C₂¹¹⁺ at a bond length of 2, lowest πu state: a lower bound from the local energy, built term by term

An electron moves around two fixed nuclei on the z axis: A, of charge 6, at z = −1, and B, of charge 6, at z = 1. Its distances are a from A and b from B. E is the lowest level with angular momentum 1 about the z axis. In atomic units, without the constant Coulomb energy between A and B,
  H = −∇²/2 + V, with V = −6/a − 6/b.
A large variational calculation gives E ≈ −7.67824 (computed), and the continuum for this symmetry starts at 0. The task is to prove a lower bound without a basis set.

Use the prolate spheroidal coordinates λ = (a + b)/2 and μ = (a − b)/2, and let p = λ² − μ², so that λ ≥ 1, −1 ≤ μ ≤ 1 and V = −12λ/p. The lowest state is unique and has no nodes beyond those that its symmetry forces, so it is χ times a function of λ and μ that is even in μ, where χ = x + iy. As ∇²χ = 0, ∇²(χf) = χΔf, where Δf = ∇²f + 2∇χ·∇f/χ. Then
  |∇λ|² = (λ² − 1)/p, |∇μ|² = (1 − μ²)/p, ∇λ·∇μ = 0, Δλ = 4λ/p, Δμ = −4μ/p.

The local energy of φ = χ exp(−S) is
  W = Hφ/φ = V + ΔS/2 − |∇S|²/2.
For any state ψ of this form, integration by parts gives ⟨ψ|H − W|ψ⟩ = ∫|∇ψ − ψ∇φ/φ|²/2 ≥ 0, so E ≥ inf W (Barta's inequality). Here S must be finite inside the region. It may have cusps, but no kink across a surface, which would add a delta function to W. W is concave in the coefficients of S, so optimizing them is a convex problem with one constraint for each configuration, and only a few constraints are active. Adding a multiple of f to S changes W at the rate Δf/2 − ∇S·∇f. It can raise the best bound by at most its coefficient times the sum of these rates, weighted by the active constraints' Lagrange multipliers. Limits are for ε → 0⁺. Where W diverges, the constraint is that its leading coefficient is not negative, and the rates are those of that coefficient. The rates use the printed coefficients. Multipliers and optimized values are only computed. The multipliers add up to 1, apart from those where W diverges, and negligible ones are left out. “Proved” means that W ≥ the bound, with its denominators cleared, was verified rigorously for all configurations by Bernstein subdivision. Proved bounds are rounded down, and the gaps and their percentages come from the bounds and E as printed.

Start with S = αλ, for which
  W = −α²(λ² − 1)/(2p) + 2(α − 6)λ/p.
With α = 6, E ≥ −18 is proved, which leaves a gap of 10 to the computed E.
At the optimum, the active constraints are:
  (1) λ = 2, μ = 1 (on the axis, 1.0 from B): W = −α²/2 + 4α/3 − 8, multiplier 1
  (2) λ = 1 + ε, μ = 1 (at B): εW → α − 6, multiplier 4.7

Each new term comes from a scan of simple ones, with constants sized from the variational wave function. Every candidate in turn is added, with all the coefficients roughly optimized, and one is picked by how much of the gap it closes, with a penalty for a long Δf. The other candidates shown are sampled afterwards, favouring those that gain, but leaving out any that beat it or nearly tie. Pairs of the candidates shown are tried too, though some may be skipped. A pair is kept only if it looks clearly better than those tried that include the term picked and have no tiny coefficient. The search also tries dropping a term that it added earlier, or changing any constant in it. These tries are reported only when they are adopted.

Round 1. About 17 candidates are tried for a term βf, including these:
  f = μ²/(1 + μ²), Δf = (2(1 − 5μ²)/(1 + μ²) + 2(9μ⁴ − 5μ²)/(1 + μ²)² + 8(μ⁴ − μ⁶)/(1 + μ²)³)/p.
  f = ln(0.5 + λ²), Δf = (2(5λ² − 1)/(0.5 + λ²) + 4(λ² − λ⁴)/(0.5 + λ²)²)/p.
  f = 1/λ², Δf = −2(3/λ⁴ + 1/λ²)/p.
  f = μ², Δf = 2(1 − 5μ²)/p.
With all the coefficients optimized again:
  f | rates at (1), (2) | weighted sum | best β | bound
  μ²/(1 + μ²) | −0.33, −0.5 | −2.7 | −4.5 | −9.0
  ln(0.5 + λ²) | −4.3, 1.3 | 1.8 | no gain (meaning under about 1% of what is left to gain)
  1/λ² | 1.4, −2 | −8 | no gain
  μ² | −1.3, −2 | −11 | −1.6 | −8.1
Keep μ², so that S = αλ + βμ².
With β = −1.6 and α = 3.5, E ≥ −8.08 is proved, which leaves a gap of 0.40.
At the optimum, the active constraint is:
  (1) λ = 1.32, μ = 0.72 (0.60 from B): multiplier 1

Round 2. About 15 candidates are tried for a term γf, including these:
  f = 1/λ².
  f = ln(2 + μ) + ln(2 − μ), Δf = (−4μ/(2 + μ) − (1 − μ²)/(2 + μ)² + 4μ/(2 − μ) − (1 − μ²)/(2 − μ)²)/p.
  f = ln(5 + λ²), Δf = (2(5λ² − 1)/(5 + λ²) + 4(λ² − λ⁴)/(5 + λ²)²)/p.
  f = μ²/λ, Δf = 2(1/λ − μ²/λ³ − 6μ²/λ)/p.
  f = μ²/(1 + μ²).
  f = μ²/(0.5 + λ), Δf = (2(1 − 5μ²)/(0.5 + λ) − 4λμ²/(0.5 + λ)² + 2μ²(λ² − 1)/(0.5 + λ)³)/p.
One more from the sample is left out, because its weighted sum of rates is unreliable.
With all the coefficients optimized again:
  f | rate at (1) | best γ | bound
  1/λ² | 0.57 | 0.077 | −8.03
  ln(2 + μ) + ln(2 − μ) | −0.035 | −6.4 | −7.89
  ln(5 + λ²) | 0.057 | 1.4 | −8.01
  μ²/λ | 0.13 | 0.29 | −8.03
  μ²/(1 + μ²) | −0.23 | −1.3 | −7.77
  μ²/(0.5 + λ) | 0.049 | 0.73 | −8.03
Keep μ²/(1 + μ²), so that S = αλ + βμ² + γμ²/(1 + μ²).
With γ = −1.32, β = −1.07 and α = 3.4, E ≥ −7.775 is proved, which leaves a gap of 0.097.
At the optimum, the active constraints are:
  (1) λ = 1.34, μ = 0.77 (0.57 from B): multiplier 0.63
  (2) λ = 1.33, μ = 0 (in the midplane): multiplier 0.37
Constraint (2) lies on μ = 0, where
  W = (β + γ)/λ² − α²(λ² − 1)/(2λ²) + 2(α − 6)/λ.

Round 3. About 13 candidates are tried for a term δf, including these:
  f = μ²/(1 + λ), Δf = −2(6μ² − 1)/((1 + λ)(λ² − μ²)).
  f = μ²/(0.3 + μ²), Δf = (2(1 − 5μ²)/(0.3 + μ²) + 2(9μ⁴ − 5μ²)/(0.3 + μ²)² + 8(μ⁴ − μ⁶)/(0.3 + μ²)³)/p.
  f = μ²/(0.5 + λ).
  f = ln(5 + λ²).
  f = ln(0.5 + λ), Δf = (4λ/(0.5 + λ) − (λ² − 1)/(0.5 + λ)²)/p.
  f = 1/λ².
  f = μ²/λ.
With all the coefficients optimized again:
  f | rates at (1), (2) | weighted sum | best δ | bound
  μ²/(1 + λ) | −0.12, 0.24 | 0.013 | 0.35 | −7.770
  μ²/(0.3 + μ²) | −0.47, 1.9 | 0.41 | 0.054 | −7.761
  μ²/(0.5 + λ) | −0.13, 0.31 | 0.033 | 0.27 | −7.768
  ln(5 + λ²) | 0.038, 0.041 | 0.039 | 1.5 | −7.713
  ln(0.5 + λ) | −0.11, −0.051 | −0.088 | −0.78 | −7.707
  1/λ² | 0.63, 0.39 | 0.54 | 0.085 | −7.730
  μ²/λ | −0.096, 0.43 | 0.099 | 0.16 | −7.763
Keep ln(0.5 + λ), so that S = αλ + βμ² + γμ²/(1 + μ²) + δ ln(0.5 + λ).
With δ = −0.78, γ = −1.3, β = −1.062 and α = 3.848, E ≥ −7.708 is proved, which leaves a gap of 0.030.
At the optimum, the active constraints are:
  (1) λ = 1.45, μ = 0 (in the midplane): multiplier 0.45
  (2) λ = 1.46, μ = 0.77 (0.69 from B): multiplier 0.45
  (3) λ = 1, μ = 0.77 (between A and B, 0.23 from B): multiplier 0.1
Constraint (3) lies on λ = 1, where
  W = β + γ/(1 + μ²) − 4γμ²/((1 + μ²)(1 − μ²)) − 5γμ²/(1 + μ²)² + 4γμ⁴/((1 + μ²)²(1 − μ²)) + 4γμ⁴/(1 + μ²)³ + 2(3α + 2δ − 18)/(3(1 − μ²)) − 4βμ²/(1 − μ²) − (2βμ + 2γμ/(1 + μ²) − 2γμ³/(1 + μ²)²)²/2.

Round 4. About 8 candidates are tried for a term ηf, including these:
  f = 1/λ².
  f = μ²/(0.5 + λ).
  f = μ²/(1 + λ).
  f = μ²/(0.3 + μ²).
  f = μ²/λ.
  f = ln(1.3 + μ) + ln(1.3 − μ), Δf = (−4μ/(1.3 + μ) − (1 − μ²)/(1.3 + μ)² + 4μ/(1.3 − μ) − (1 − μ²)/(1.3 − μ)²)/p.
With all the coefficients optimized again:
  f | rates at (1), (2), (3) | weighted sum | best η | bound
  1/λ² | 0.64, 0.90, −9.8 | −0.29 | −0.0092 | −7.7048
  μ²/(0.5 + λ) | 0.24, 0.0092, −2.0 | −0.088 | no gain
  μ²/(1 + λ) | 0.19, −0.025, −1.3 | −0.056 | no gain
  μ²/(0.3 + μ²) | 1.6, −0.37, −1.4 | 0.41 | 0.054 | −7.6944
  μ²/λ | 0.33, 0.12, −4.0 | −0.20 | no gain
  ln(1.3 + μ) + ln(1.3 − μ) | −0.28, 0.0027, 0.010 | −0.12 | −0.12 | −7.6915
Keep ln(1.3 + μ) + ln(1.3 − μ), so that S = αλ + βμ² + γμ²/(1 + μ²) + δ ln(0.5 + λ) + η(ln(1.3 + μ) + ln(1.3 − μ)).
With η = −0.12, δ = −0.79, γ = −1.192, β = −1.215 and α = 3.849, E ≥ −7.692 is proved, which leaves a gap of 0.014.
At the optimum, the active constraints are:
  (1) λ = 1.46, μ = 0.71 (0.75 from B): multiplier 0.43
  (2) λ = 1.45, μ = 0 (in the midplane): multiplier 0.39
  (3) λ = 1, μ = 0.72 (between A and B, 0.28 from B): multiplier 0.12
  (4) λ = 1.46, μ = 1 (on the axis, 0.46 from B): multiplier 0.06
Constraint (4) lies on μ = 1, where
  W = 2δλ/((0.5 + λ)(λ² − 1)) − δ/(2(0.5 + λ)²) − (276β + 69γ − 400η)/(69(λ² − 1)) + 2(α − 6)λ/(λ² − 1) − (α + δ/(0.5 + λ))²/2.

Round 5. About 7 candidates are tried for a term ζf, including these:
  f = μ²/(0.3 + μ²).
  f = μ²/λ.
  f = 1/λ².
  f = μ²/(0.5 + λ).
With all the coefficients optimized again:
  f | rates at (1), (2), (3), (4) | weighted sum | best ζ | bound
  μ²/(0.3 + μ²) | −0.32, 1.6, −1.1, −0.63 | 0.32 | 0.030 | −7.6863
  μ²/λ | 0.31, 0.33, −2.1, −1.7 | −0.092 | no gain
  1/λ² | 0.85, 0.64, −8.3, 1.2 | −0.31 | −0.0094 | −7.6897
  μ²/(0.5 + λ) | 0.16, 0.24, −0.91, −1.4 | −0.031 | no gain
Keep μ²/(0.3 + μ²), so that S = αλ + βμ² + γμ²/(1 + μ²) + δ ln(0.5 + λ) + η(ln(1.3 + μ) + ln(1.3 − μ)) + ζμ²/(0.3 + μ²).
With ζ = 0.03, η = −0.09, δ = −0.79, γ = −1.31, β = −1.1483 and α = 3.847, E ≥ −7.6866 is proved, which leaves a gap of 0.0084.

In all, S = 3.847λ − 1.1483μ² − 1.31μ²/(1 + μ²) − 0.79 ln(0.5 + λ) − 0.09(ln(1.3 + μ) + ln(1.3 − μ)) + 0.03μ²/(0.3 + μ²)
gives E ≥ −7.6866. The gap is 0.081% of the first one, and 0.11% of the binding energy. Optimized, all the terms give −7.6863, and leaving out one that was added earlier would give:
  without μ²: −7.772
  without μ²/(1 + μ²): −7.775
  without ln(0.5 + λ): −7.753
  without ln(1.3 + μ) + ln(1.3 − μ): −7.6944